³⁷Ar in the d5/2–s1/2–d3/2 shell model with a contact force, spin 1/2

³⁷Ar is modelled as ten protons and eleven neutrons outside an inert ¹⁶O core, in the finite basis of the orbits 0d5/2, 1s1/2 and 0d3/2 at ε = 0, 0.9 and 5.1 MeV. They interact only through the contact force −C b³ δ(r₁ − r₂), for oscillator orbitals of length b, with C = 50 MeV. Bound E, the lowest of the 19 levels with spin I = 1/2.

After allowing for any numerical error, bounds are rounded outwards (lower ones down, upper ones up). Gaps come from the printed numbers.

Diagonal elements of the interaction V, in MeV:
d5/2–d5/2, J = 0…5: −2.50, −1.36, −0.57, −0.76, −0.24, −1.19
d5/2–s1/2, J = 2, 3: −0.40, −0.99 (T = 0) and −0.60, 0 (T = 1)
d5/2–d3/2, J = 1…4: −3.00, −1.19, −0.62, −1.19 (T = 0) and 0, −0.29, 0, −0.95 (T = 1)
s1/2–s1/2, J = 0, 1: −2.03, −2.03
s1/2–d3/2, J = 1, 2: −0.99, −0.60 (T = 0) and 0, −0.40 (T = 1)
d3/2–d3/2, J = 0…3: −1.67, −1.00, −0.33, −1.00
Between J = 0 pairs in d5/2, s1/2, d3/2, V ≈ [−2.50, −0.86, −2.04; −0.86, −2.03, −0.70; −2.04, −0.70, −1.67].

Average over all determinants of protons (d5/2)⁶ (s1/2)² (d3/2)², neutrons (d5/2)⁶ (s1/2)² (d3/2)³. Pair counts times means of the unrounded V, isospin 0 then 1, are 21·(−1.071) + 45·(−0.500) for d5/2–d5/2, 12·(−0.744) + 36·(−0.248) for d5/2–s1/2, 15·(−1.250) + 45·(−0.417) for d5/2–d3/2, 3·(−2.034) + 3·(−2.034) for s1/2–s1/2, 5·(−0.744) + 15·(−0.248) for s1/2–d3/2 and 3.75·(−1.000) + 6.25·(−0.556) for d3/2–d3/2. With Σε = 29.1, this centroid, taken without regard to spin, is −98.13.

H is the sum over 210 pairs of V + (ε₁ + ε₂)/20, whose lowest eigenvalues, with their (J, T), are at least −4.465 (0, 1), −4.457 (1, 0), −1.769 (3, 0) and −1.679 (2, 1). So E ≥ 210·(−4.465) ≥ −937.65. By Sasaki's bound one pair state holds at most (21 − 1)/2 = 10 pairs, so filling the multiplets gives E ≥ 30·(−4.465) + 30·(−4.457) + 70·(−1.769) + 80·(−1.679) ≥ −525.81.

Minimizing ⟨H⟩ over two-body density matrices that obey necessary conditions gives a lower bound. Coupled to good angular momentum, the matrix has 63 entries, with ⟨I²⟩ = 3/4 and ⟨T²⟩ ≥ 3/4. D, Q and G require ⟨O†O⟩ ≥ 0 for O = aa, a†a† and a†a, and T1 and T2 require ⟨O†O + OO†⟩ ≥ 0 for a†a†a† and a†a†a, in blocks labelled by the rank and isospin of O. Where a row's optimum clearly violates a block not yet imposed, one is named.
conditions | blocks, largest size | E ≥ | gap | violated eigenvalue | time
D | 10, 5 | −633.17 | 11523% | G(1, 0): −39 | 40 ms
DQ | 20, 5 | −102.22 | 80% | G(3, 0): −0.057 | 60 ms
DG | 22, 8 | −104.29 | 125% | Q(0, 1): −0.16 | 80 ms
DQG | 32, 8 | −101.33 | 61% | T2(3/2, 1/2): −0.0089 | 90 ms
+T1 | 45, 22 | −101.33 | 61% | T2(3/2, 1/2): −0.0089 | 0.2 s
+T2 | 60, 66 | −101.20 | 58% | – | 1 s
From above, diagonalization (128 states, 0.3 s) gives −98.49. So −101.20 ≤ E ≤ −98.49 MeV, with the lower bound from the +T2 row, whose own certificate isn't printed. Gaps to that upper bound are shares of 4.64 MeV, the depth of V's lowest eigenvalue.

In the trial state, the DQG certificate's squares make up its gap of 2.84 MeV (G 57%, Q 43%). Of its 12 G blocks, these matter most. Listed, from unrounded values, are the lowest eigenvalue at the DQ optimum, the MeV lost if the block is dropped, its squares' value in the trial state, and the main transitions in its leading square.
block | eigenvalue | loss | value | transitions
(3, 0) | −0.06 | 0.26 | 0.87 | 52% d3/2→d5/2, 38% d5/2→d5/2, 7% d3/2→d3/2
(2, 0) | −0.03 | 0.11 | 0.46 | 35% d3/2→s1/2, 26% s1/2→d5/2, 24% d5/2→s1/2
(1, 0) | −0.03 | 0.070 | 0.22 | 97% d5/2→d5/2
(4, 0) | −0.02 | 0.016 | 0.07 | 94% d3/2→d5/2, 6% d5/2→d3/2

The orbits' occupations (uncertified), and the number of pairs in the fullest J = 0 isotriplet:
optimum | d5/2 | s1/2 | d3/2 | pairs
DQ | 11.76 | 3.89 | 5.35 | 3.70
DQG | 11.78 | 3.93 | 5.29 | 3.25
+T1 | 11.78 | 3.93 | 5.29 | 3.25
+T2 | 11.79 | 3.94 | 5.27 | 3.21
diagonalization | 11.93 | 3.85 | 5.21 | 2.97

With ⟨H⟩ ≤ −98.49 added, the last rung proves that the lowest state has, on average, 10.74 to 12.00 nucleons in d5/2, 2.87 to 4.00 in s1/2 and 4.99 to 6.53 in d3/2.